From density inequalities to an energy bound: Hf³⁹⁺

Hf³⁹⁺ (arsenic-like hafnium) has 33 electrons and a fixed nucleus, with H = Σᵢ(−½∇ᵢ² − 72/rᵢ) + W (continuum, nonrelativistic, atomic units), where W sums 1/rᵢⱼ over 528 pairs. A state with density ρ has kinetic energy T ≥ K∫ρ^(5/3) with K = 2.235 (Lieb–Thirring, with Frank, Hundertmark, Jex and Nam's constant), and ⟨W⟩ ≥ D(ρ) − C∫ρ^(4/3) with C = 1.68 (Lieb–Oxford), where D is the Hartree energy. Use them to bound Hf³⁹⁺'s lowest energy E.

Bounds are rounded outwards (lower ones down, upper ones up). Gaps and percentages come from the printed numbers.

The Hartree–Fock determinant [Ar] 3d¹⁰ 4s² 4p³ ⁴S° gives E ≤ −13383. It has T = 13384 against K∫ρ^(5/3) = 9886, and a repulsion 225 below its Hartree energy against the allowance C∫ρ^(4/3) = 485 (ρ spherically averaged). So Lieb–Thirring gives away 3498, or 26% of T, and Lieb–Oxford 260.

Without W, Lieb–Thirring gives E ≥ −1.471 × 72² × 33^(1/3) ≥ −24460, where the exact shells give −72²(2/2 + 8/8 + 18/18 + 5/32) ≥ −16362. To keep W, use D(ρ) ≥ ∫Vρ − D(σ), which drops D(ρ − σ) ≥ 0. Here σ is a sum of Gaussians of charges q and radii a, with the potential V = Σq erf(r/a)/r. Then E ≥ 33μ − D(σ) + ∫min[Kρ^(5/3) − Cρ^(4/3) − (72/r − V + μ)ρ], minimized over ρ at each point. With (q, a) = (0.39, 0.0041), (2.4, 0.019), (8.6, 0.06), (21.5, 0.16) and μ = −98, E ≥ −20827. That is still 4465 below the bare shells.

Instead, apply Lieb–Thirring only to a share ε of T, just to tame the concave term, and keep the rest exact. As f(ρ) = εKρ^(5/3) − Cρ^(4/3) ≥ −C²ρ/(4εK), that costs about εT + 33C²/(4εK) = 13384ε + 10.4/ε, which suggests ε ≈ 0.028. The full bound is best at ε = 0.027, which leaves 33 electrons in h = −0.4865∇² − 72/r + V − C²/(0.108K), a shift of about 11.7. Then (q, a) = (1.3, 0.012), (5.8, 0.05), (17.8, 0.15), (8.2, 0.33) gives D(σ) ≤ 2975.87 (the unrounded sum of self-energies near 56.2, 268, 843, 81.3 and cross terms near 165, 174, 36.4, 737, 161, 454) and, per electron, the lower bounds 1s² −2321.76, 2s² −437.51, 2p⁶ −421.19, 3s² −152.74, 3p⁶ −145.53, 3d¹⁰ −132.38, 4s² −79.40, 4p³ −76.34, so E ≥ −10935.96 − 2975.87 ≥ −13912.

A better line under f is a tangent to its convex envelope g, taken at the local value of σ: f(ρ) ≥ g(σ) + g′(σ)(ρ − σ). For ε = 0.037, g = f above ρ = (C/(2εK))³ = 1048, where the determinant has about 8.9 electrons. Now h = −0.4815∇² − 72/r + V + g′(σ), with (q, a) = (0.15, 0.0061), (1.2, 0.014), (5.7, 0.051), (18.1, 0.15), (7.8, 0.34). The tables give its terms at a few radii (adding V's parts as rounded), and then its filled levels beside the unscreened ones.

r | σ | V | g′(σ)
0.01 | 63600 | 15 + 83 + 125 + 136 + 26 = 385 | 130
0.02 | 17800 | 7 + 57 + 120 + 135 + 26 = 345 | 35.5
0.05 | 3850 | 3 + 24 + 95 + 131 + 26 = 279 | −1.25
0.1 | 815 | 1 + 12 + 57 + 118 + 25 = 213 | −8.53
0.2 | 188 | 0.7 + 6.0 + 28.5 + 85.1 + 23.2 = 143.5 | −8.53
0.5 | 4.11 | 0.3 + 2.4 + 11.4 + 36.2 + 15.0 = 65.3 | −8.53
1 | 0.00624 | 0.1 + 1.2 + 5.7 + 18.1 + 7.8 = 32.9 | −8.53

subshell | electrons | −72²/(1.926n²) | determinant's orbital energy | level ≥
1s | 2 | −2692 | −2297 | −2270.20
2s | 2 | −673 | −433 | −433.25
2p | 6 | −673 | −417 | −419.43
3s | 2 | −299 | −147 | −150.51
3p | 6 | −299 | −139 | −143.93
3d | 10 | −299 | −126 | −131.57
4s | 2 | −168 | −69.6 | −76.99
4p | 3 | −168 | −66.7 | −74.14

With D(σ) ≤ 2944.78 (the unrounded sum of self-energies near 1.47, 41.0, 254, 871, 71.4 and cross terms near 13.3, 18.8, 20.4, 3.88, 146, 163, 31.0, 735, 146, 429) and ∫[σg′(σ) − g(σ)] ≤ 111.76, E ≥ −10780.18 − 2944.78 − 111.76 ≥ −13837. Other shares, with σ refitted, give:

ε | constant shift: E ≥ | tangent: E ≥ | gain
0.009 | −14438 | −14438 | none
0.02 | −13951 | −13927 | 24
0.07 | −14300 | −13914 | 386
0.1 | −14728 | −14021 | 707

Evaluating each step in the determinant splits the gap (uncertified):

step | constant, ε = 0.027 | tangent, ε = 0.037
Lieb–Oxford | 260.0 | 260.0
Lieb–Thirring on εT | 94.4 | 129.4
replacing f by a line | 168.2 | 59.2
D(ρ − σ) | 0.7 | 0.3
the rest (orbital relaxation, mesh and rounding) | 5.7 | 5.1

The pointwise, constant and tangent bounds miss the determinant by 56%, 4.0% and 3.4% of its energy. In the last, Lieb–Oxford causes 57% of the gap. The bound −13837 closes 85% of the bare shells' gap. Onsager's smearing, which needs no share of T, gives the best bound, E ≥ −13593. The pointwise, constant and tangent bounds took 1, 1 and 8 seconds, but the constant one started from the σ of Onsager's bound, which took 6.